Heat-bath dynamics of the paths of a 3-state Markov chain

A doubly infinite sequence of the letters a, b, c is a stationary Markov chain, whose transition matrix is [[1,1,1], [3,0,0], [1,1,1]]/3. At rate 1 each site is redrawn given all the others. Bound the generator's gap Δ in equilibrium.

All bounds are rounded outwards (lower ones down, upper ones up). The percentage width comes from the printed bounds, as does the percentage after “at least”, which is rounded down.

Minus the generator is H = Σhᵢ, with projectors hᵢ = 1 − (conditional average over site i). In each context, with a dot for that site, the odds of a:b:c are
1:3:1 in a·a c·a
1:0:1 in a·b a·c c·b c·c
Elsewhere its value is forced.
The moves connect all fillings of 2 or more sites, so only constants are invariant.

Path coupling gives Δ ≥ κ if a one-site difference between two copies always heals faster, by κ, than it spreads. The same update rule extends to forbidden configurations, so the copies may pass through those. The difference heals at rate 1, and spreads at the total variation by which it shifts a neighbour's law. When the site beyond is a, b, c, that is:
difference | left | right | worst total
a/b | 3/5, 0, 3/5 | 4/5, 1/2, 1/2 | 7/5
a/c | 3/5, 0, 3/5 | 0, 0, 0 | 3/5
b/c | 0, 0, 0 | 4/5, 1/2, 1/2 | 4/5
So κ = 1 − 7/5 = −2/5, which fails.

On 2 free sites (in parentheses) between fixed ones, the nonzero blocks of H are
a(aa,ab,ac,ba,ca,cb,cc)a (and 1 more with this spectrum): [[16,−6,−2,−6,−2,0,0], [−2,9,−2,0,0,−5,0], [−2,−6,13,0,0,0,−5], [−2,0,0,4,−2,0,0], [−2,0,0,−6,16,−6,−2], [0,−5,0,0,−2,9,−2], [0,0,−5,0,−2,−6,13]]/10, characteristic polynomial x(x − 1)²(x − 2)²(25x² − 50x + 13), eigenvalues 0, (5 − 2√3)/5, 1 (×2), (5 + 2√3)/5, 2 (×2)
a(aa,ac,ba,ca,cc)b (and 3 more with this spectrum): [[13,−5,−6,−2,0], [−5,10,0,0,−5], [−2,0,4,−2,0], [−2,0,−6,13,−5], [0,−5,0,−5,10]]/10, characteristic polynomial x(x − 1)(x − 2)(10x² − 20x + 7), eigenvalues 0, (10 − √30)/10, 1, (10 + √30)/10, 2
b(aa,ab,ac)a: [[4,−3,−1], [−1,2,−1], [−1,−3,4]]/5, eigenvalues 0, 1 (×2)
b(aa,ac)b (and 1 more with this spectrum): [[1,−1], [−1,1]]/2, eigenvalues 0, 1

A short certificate, checked exactly, is M = 0.64{h₁,h₂} + 0.36{h₂,h₃} + {h₁,h₃} + ΣᵢΣ_P aᵢ(P) Pᵢ ≥ 0, where h = ΣP, with one projector P for each context:
context | a₁, a₂, a₃ | 1 − Σa
a·a | 0.33, 0.43, 0.16 | 0.08
a·b | 0, 0.79, 0.13 | 0.08
a·c | −0.2, 0.98, 0.14 | 0.08
c·a | 0.33, 0.45, 0.14 | 0.08
c·b | −0.01, 0.65, 0.28 | 0.08
c·c | −0.22, 0.86, 0.28 | 0.08
The anticommutators have total weight 1 at each distance up to 2, as in H², and farther terms commute and have products ≥ 0. So the translates of M add up to at most H² − 0.08H, and Δ ≥ 0.08.

The transfer matrix on a, b, c is [[1,1,1], [3,0,0], [1,1,1]]/3. From (3x + 1)x(x − 1) = 0 its top eigenvalue is 1, with left vector (2, 1, 1) and right (1, 1, 1). So P(aa) = 1/6, P(ab) = 1/6, P(ac) = 1/6, P(ba) = 1/4, P(ca) = 1/12, P(cb) = 1/12, P(cc) = 1/12.

Upper bounds. A test function Σₓe^(ikx)uₓ gives Δ ≤ f/S, its Dirichlet form over its variance, per site. Below, [w] is 1 where the string w occurs and 0 elsewhere. For u = [a] − [b] at k = π, f sums probability × rate × |change|² over one direction of each move that contributes: (b→a) 1/4 × 1/5 × 4; (c→a)a 1/12 × 1/5 × 1; (c→a)b 1/12 × 1/2 × 1; (c→a)c 1/12 × 1/2 × 1; (c→b)a 1/12 × 3/5 × 1. S is the Fourier sum of the covariances at all distances. The best few distinct bounds from each length of string, with k the best multiple of π/2 or π/3 for each u:
u | mean | covariance at distance 0, 1, … | k | S | f | Δ ≤
[a] | 1/2 | 1/4, −1/12, 1/36 | π | 1/2 | 3/20 | 3/10
[b] | 1/4 | 3/16, −1/16, 1/48 | π | 3/8 | 1/10 | 4/15
[a] − [b] | 1/4 | 11/16, −5/16, 5/48 | π | 13/8 | 7/20 | 14/65
[a] − [c] | 1/4 | 11/16, −1/16, 1/48 | π | 7/8 | 1/2 | 4/7
[ab] | 1/6 | 5/36, −1/36, 1/36 | π | 5/18 | 13/120 | 39/100
[ba] | 1/4 | 3/16, −1/16, 1/48 | π | 3/8 | 1/10 | 4/15
[aba] | 1/6 | 5/36, −1/36, 1/36 | π | 5/18 | 13/120 | 39/100
[bab] | 1/12 | 11/144, −1/144, 1/48 | π | 11/72 | 4/45 | 32/55
Optimizing u on 2, 3, 4, 5, 6 sites (4, 10, 24, 58, 140 parameters, 0.2 s) gives Δ ≤ 0.209, 0.19605, 0.195766, 0.195753, 0.195753 at k = π.

Lower bounds. Let εₘ be the least nonzero level of m consecutive terms with the worst fixed boundary. Terms more than 1 apart commute, so their products are ≥ 0, and ‖h‖ ≤ 1. Squaring the block and adding its translates, as Knabe did, then gives Δ ≥ (mεₘ − 1)/(m − 1). Gosset and Mozgunov's weights j(m + 1 − j) on the terms give (28/27)(ε₆ − 3/28) at m = 6. More flexibly, a semidefinite program makes Σᵢⱼhᵢhⱼ/(m − |i − j|) − γΣhᵢ/m + Y⊗1 − 1⊗Y ≥ 0 on the block, where Y acts on the excited states of m − 1 terms, within each class of strings that they connect. Over all translates Y cancels and only distant products are missing, so H² ≥ γH and Δ ≥ γ.
m | largest matrix | εₘ ≥ | that boundary | Knabe | Gosset–Mozgunov | unknowns in Y | γ | seconds
2 | 7 | 0.3071 | a…a | none | none | 10 | 0.0000418 | 0.04
3 | 17 | 0.2672 | a…a | none | none | 87 | 0.1873 | 0.07
4 | 41 | 0.2436 | a…a | none | 0.0519 | 577 | 0.195657 | 0.2
5 | 99 | 0.2305 | a…a | 0.0381 | 0.0958 | 3532 | 0.195740 | 11
6 | 239 | 0.2217 | a…a | 0.0660 | 0.1188 | – | not run | 0.08

What mattered at m = 4. Each version of that inequality is limited by a worst block state (uncertified), whose products at distance 0, 1, … add up to about the best γ, in units of its energy. With Y = 0 it has 16, 33, 34, 17% of its energy on successive terms (averaged over degenerate states), whereas Y forces equal shares.
version | % of its energy in the leading contexts | products by distance | γ
Y = 0 | a·a: 48, c·a: 42, c·b: 3, a·b: 3, the rest: 4 | 1.0000, −1.0395, 0.0541, 0.0004 | 0.0150
no products beyond distance 1 | a·a: 44, c·a: 43, c·c: 5, a·c: 4, the rest: 4 | 1.0000, −0.9133 | 0.0867
full | a·a: 48, c·a: 37, c·c: 4, a·c: 4, the rest: 7 | 1.000, −0.857, 0.052, 0.001 | 0.195657

So 0.195740 ≤ Δ ≤ 0.195753, a width of 0.0066% of the upper bound. The level ε₆ exceeds Δ by at least 13%.